Density-matrix bounds for SiS₂ as its Si–S bonds stretch, (12e, 10o)

The model geometry is linear, with these bond lengths in Å: each Si–S 1.93. From there Si–S1 and Si–S2 are set to r = 1.6, 1.93, 2.3, 2.8, 3.3, 3.9 and 4.8 Å, the pieces moving rigidly. At each point H is the Coulomb Hamiltonian of 12 electrons in the 10 natural orbitals of a ¹Ag CASSCF/cc-pVDZ solution, with 17 inner orbitals (6 ag, 1 b₂g, 1 b₃g, 5 b₁u, 2 b₂u, 2 b₃u) kept full. The orbitals are instead those of ¹B₂u at 3.3, 3.9 and 4.8 Å. This finite model is defined by its integrals in double precision, and its lower bounds say nothing about the continuum.

Orbitals at 1.93 Å (D2h labels; main atomic weights):
1 (b₂u), 2 (b₃u): π(Si–S); S 3p 65%, Si 3p 34%
3 (ag): σ(Si–S); S 3p 53%, Si 3s 40%
4 (b₂g), 5 (b₃g): nonbonding π; S 3p 98%
6 (b₁u): σ(Si–S); S 3p 72%, Si 3p 24%
7 (b₂u), 8 (b₃u): π*(Si–S); Si 3p 64%, S 3p 34%
9 (ag): σ*(Si–S); Si 3s 47%, S 3p 45%
10 (b₁u): σ*(Si–S); Si 3p 37%, S 3p 23%, non-valence 27%

E(r) is H's lowest singlet eigenvalue, in millihartree (mEh) from −1084.037 hartree. The correlation energy will mean its depth below Φ, the closed-shell determinant of these orbitals with most weight in that state (or the lowest, where none has any). How do the lower bounds hold up along this path, and do MP2 or coupled cluster fall below them?

Energy bounds are rounded outwards (lower ones down, upper ones up), and MP2, CCSD and CCSD(T) energies towards E. The bounds' gaps, and the percentages that follow, come from the printed numbers.

⟨H⟩ is linear in the one- and two-electron density matrices (the moments), so its minimum under conditions that every state obeys is a lower bound, here certified in interval arithmetic. The minimizing moments are called the optimum. With annihilators a, occupations n = a†a and their total N, ⟨B†B⟩ ≥ 0 for any linear combination B of monomials aa (D), a†a† (Q) or a†a (G). For aaa (T1) or a†aa (T2), the three-electron terms cancel in ⟨B†B + BB†⟩ ≥ 0. The moments are spin-invariant, and obey the sum rules ⟨X(N − 12)⟩ = ⟨XS_z⟩ = 0 for X = 1 or a†a.

Full CI gives the trial state Ψ, which is numerically exact, so the gaps below are the lower bounds' own slack.
r | state | natural occupations | weight of Φ | correlation energy | E ≤
1.6 Å | ¹Ag | 1.99 1.99 1.98 1.98 1.98 1.98 0.03 0.03 0.02 0.01 | 0.96 | 61.6 | 163.598
1.93 Å | ¹Ag | 1.97 1.97 1.97 1.97 1.97 1.96 0.06 0.06 0.05 0.01 | 0.92 | 91.4 | −91.371
2.3 Å | ¹Ag | 1.95 1.95 1.95 1.95 1.95 1.90 0.12 0.10 0.10 0.03 | 0.84 | 132 | −19.26
2.8 Å | ¹Ag | 1.94 1.89 1.89 1.85 1.85 1.73 0.33 0.22 0.22 0.08 | 0.64 | 186 | 127.7
3.3 Å | ¹B₂u | 1.96 1.85 1.83 1.57 1.19 1.12 1.11 0.71 0.34 0.31 | < 0.01 | 289 | 169.42
3.9 Å | ¹B₂u | 2.00 2.00 1.96 1.32 1.06 1.02 1.00 0.94 0.66 0.04 | < 0.01 | 249 | 186.38
4.8 Å | ¹B₂u | 2.00 2.00 1.96 1.10 1.01 1.00 1.00 0.99 0.90 0.04 | < 0.01 | 239 | 190.593
At 3.3 Å, 3.9 Å and 4.8 Å, Φ is a poor reference. It may lie well above the Hartree–Fock determinant, which would make the relative gaps there look smaller.

Lower bounds, with each gap as a share of the correlation energy:
r | DQ | DQG | DQG+T1 | DQG+T1+T2
1.6 Å | −162 (529%) | 152.38 (18%) | 157.44 (10%) | 163.293 (0.50%)
1.93 Å | −799 (774%) | −106.80 (17%) | −101.47 (11%) | −92.195 (0.90%)
2.3 Å | −1140 (849%) | −47.7 (22%) | −39.4 (15%) | −22.21 (2.2%)
2.8 Å | −1328 (783%) | 61.9 (35%) | 78.8 (26%) | 106.9 (11%)
3.3 Å | −1364 (531%) | 119.7 (17%) | 129.4 (14%) | 149.63 (6.8%)
3.9 Å | −1354 (619%) | 166.0 (8.2%) | 173.41 (5.2%) | 181.67 (1.9%)
4.8 Å | −1457 (689%) | 181.66 (3.7%) | 187.95 (1.1%) | 189.117 (0.62%)
mean seconds | 0.2 | 0.3 | 0.9 | 5.2

Next is the DQG optimum, uncertified. An eigenvalue is the least value of a condition's mean square over B with coefficients of norm 1 (– if above −10⁻⁵). At 2.8 Å, 3.3 Å, 3.9 Å and 4.8 Å another singlet is so close that the optimum may resemble a mixture of states.
r | DQG gap | largest difference from Ψ's occupations | T1 eigenvalue | T2 eigenvalue | gap closed by T1
1.6 Å | 11.218 | 0.0066 | −0.0043 | −0.0067 | 45%
1.93 Å | 15.429 | 0.017 | −0.0071 | −0.012 | 35%
2.3 Å | 28.44 | 0.073 | −0.018 | −0.033 | 29%
2.8 Å | 65.8 | 0.76 | −0.050 | −0.060 | 26%
3.3 Å | 49.72 | 0.49 | −0.091 | −0.092 | 20%
3.9 Å | 20.38 | 0.29 | −0.096 | −0.15 | 36%
4.8 Å | 8.933 | 0.091 | −0.20 | −0.27 | 70%

At 1.93 Å, Ψ has the leading weights |2222220000⟩ 0.916, |2221121100⟩ 0.0091, |2222111010⟩ 0.0082 (digits are occupations of that point's natural orbitals, in order). The DQG optimum violates T1, for example on orbitals 6 [σ(Si–S)] and 9, 10 [σ*(Si–S)]. For B = a₁₀↑a₉↑a₆↑ (braces are anticommutators), {B†, B} = n₆↑n₉↑n₁₀↑ + (1−n₆↑)(1−n₉↑)(1−n₁₀↑) = 1 − n₆↑ − n₉↑ − n₁₀↑ + n₆↑n₉↑ + n₆↑n₁₀↑ + n₉↑n₁₀↑ has the rounded mean 0.000 in Ψ, but −0.004 in that optimum. Alone, this inequality gives E ≥ −106.29, closing 3.3% of the gap.

That optimum also violates T2, for example on orbitals 1, 2 [π(Si–S)] and 3 [σ(Si–S)]. Take B₁ = a†₁↓a₃↑a₂↑, B₂ = a†₂↓a₃↑a₁↑ and B₃ = a†₃↓a₂↑a₁↑.
rounded mean of | Ψ | DQG
{B₁†, B₁} = (1−n₁↓)n₂↑n₃↑ + n₁↓(1−n₂↑)(1−n₃↑) = n₁↓ − n₁↓n₂↑ − n₁↓n₃↑ + n₂↑n₃↑ | 0.0085 | 0.0102
{B₂†, B₂} = n₁↑(1−n₂↓)n₃↑ + (1−n₁↑)n₂↓(1−n₃↑) | 0.0085 | 0.0102
{B₃†, B₃} = n₁↑n₂↑(1−n₃↓) + (1−n₁↑)(1−n₂↑)n₃↓ | 0.0095 | 0.0047
{B₁†, B₂} = −[n₃↑ + (1−n₃↑)]a†₂↑a†₂↓a₁↓a₁↑ = −a†₂↑a†₂↓a₁↓a₁↑ | −0.0014 | 0.0008
{B₁†, B₃} = [n₂↑ + (1−n₂↑)]a†₃↑a†₃↓a₁↓a₁↑ = a†₃↑a†₃↓a₁↓a₁↑ | 0.0036 | 0.0079
{B₂†, B₃} = −[n₁↑ + (1−n₁↑)]a†₃↑a†₃↓a₂↓a₂↑ = −a†₃↑a†₃↓a₂↓a₂↑ | −0.0036 | −0.0079
For B = B₁ − B₂ − B₃, the last column gives ⟨B†B + BB†⟩ = 0.0102 + 0.0102 + 0.0047 − 2×0.0008 − 2×0.0079 − 2×0.0079 = −0.0081, against 0.0149 in Ψ. Alone, this 3×3 block gives E ≥ −106.64, closing 1.0% of the gap.

At 2.8 Å, where the DQG gap is largest in mEh, Ψ has the leading weights |2222220000⟩ 0.640, |2222111100⟩ 0.041, |2221211010⟩ 0.041. The DQG optimum violates T1, for example on orbitals 6 [σ(Si–S)] and 7, 10 [σ*(Si–S)]. For B = a₁₀↑a₇↑a₆↑, {B†, B} = n₆↑n₇↑n₁₀↑ + (1−n₆↑)(1−n₇↑)(1−n₁₀↑) = 1 − n₆↑ − n₇↑ − n₁₀↑ + n₆↑n₇↑ + n₆↑n₁₀↑ + n₇↑n₁₀↑ has the mean 0.007 in Ψ, but −0.049 in that optimum. Alone, this inequality gives E ≥ 64.8, closing 4.4% of the gap.

That optimum also violates T2, for example on orbitals 4 [nonbonding π], 6 [σ(Si–S)], 7 [σ*(Si–S)], 9 [π*(Si–S)] and 10 [σ*(Si–S)]. Take B₁ = a†₉↑a₁₀↑a₇↑ and B₂ = a†₄↑a₁₀↑a₆↑.
rounded mean of | Ψ | DQG
{B₁†, B₁} = n₇↑(1−n₉↑)n₁₀↑ + (1−n₇↑)n₉↑(1−n₁₀↑) = n₉↑ − n₇↑n₉↑ + n₇↑n₁₀↑ − n₉↑n₁₀↑ | 0.078 | 0.022
{B₂†, B₂} = (1−n₄↑)n₆↑n₁₀↑ + n₄↑(1−n₆↑)(1−n₁₀↑) | 0.093 | 0.019
{B₁†, B₂} = [n₁₀↑ + (1−n₁₀↑)]a†₄↑a†₇↑a₉↑a₆↑ = a†₄↑a†₇↑a₉↑a₆↑ | 0.039 | 0.038
In the last column the cross term's size exceeds the Cauchy–Schwarz limit √(0.022×0.019) = 0.020. For B = B₁ − B₂, ⟨B†B + BB†⟩ = 0.022 + 0.019 − 2×0.038 = −0.035, against 0.093 in Ψ. Alone, this 2×2 block gives E ≥ 62.1, closing 0.3% of the gap.

At 4.8 Å, Ψ has the leading weights |2222112000⟩ 0.058, |2222210100⟩ 0.058, |2222110200⟩ 0.056. The DQG optimum violates T1, for example on orbitals 5 [π(Si–S)], 7 [nonbonding π] and 8 [π*(Si–S)]. For B = a₈↑a₇↑a₅↑, {B†, B} = n₅↑n₇↑n₈↑ + (1−n₅↑)(1−n₇↑)(1−n₈↑) = 1 − n₅↑ − n₇↑ − n₈↑ + n₅↑n₇↑ + n₅↑n₈↑ + n₇↑n₈↑ has the rounded mean 0.000 in Ψ, but −0.062 in that optimum. Alone, this inequality, the better of two tried, gives E ≥ 181.70, closing 0.4% of the gap.

MP2, CCSD (iterated from the CISD amplitudes) and CCSD(T) are floating-point values for the same H, on the restricted Hartree–Fock solution that Φ relaxes to. A – means that the method was not run, the reference being too poor, or did not converge.
r | HOMO–LUMO gap (hartree) | MP2 | CCSD | CCSD(T)
1.6 Å | 0.63 | 171.8 | 165.04 | 163.754
1.93 Å | 0.49 | −77.9 | −86.4 | −90.93
2.3 Å | 0.37 | 7.9 | −8.0 | −17.30
2.8 Å | 0.31 | 207.1 | 146.9 | 135.0
3.3 Å | – | – | – | –
3.9 Å | – | – | – | –
4.8 Å | – | – | – | –
All the values shown lie above the upper bounds, and so above E.

One point's lower bound and another's upper bound enclose E(4.8 Å) − E(1.93 Å), which the trial energies put at 281.964.
conditions | at least | at most | width over that
DQG | 181.66 − (−91.371) = 273.031 | 190.593 − (−106.80) = 297.393 | 8.6%
DQG+T1 | 187.95 − (−91.371) = 279.321 | 190.593 − (−101.47) = 292.063 | 4.5%
DQG+T1+T2 | 189.117 − (−91.371) = 280.488 | 190.593 − (−92.195) = 282.788 | 0.82%
DQG proves that 1.93 Å is the lowest of these points in this orbital space, whereas DQ cannot rule out 1.6 Å, 2.3 Å, 2.8 Å, 3.3 Å, 3.9 Å or 4.8 Å.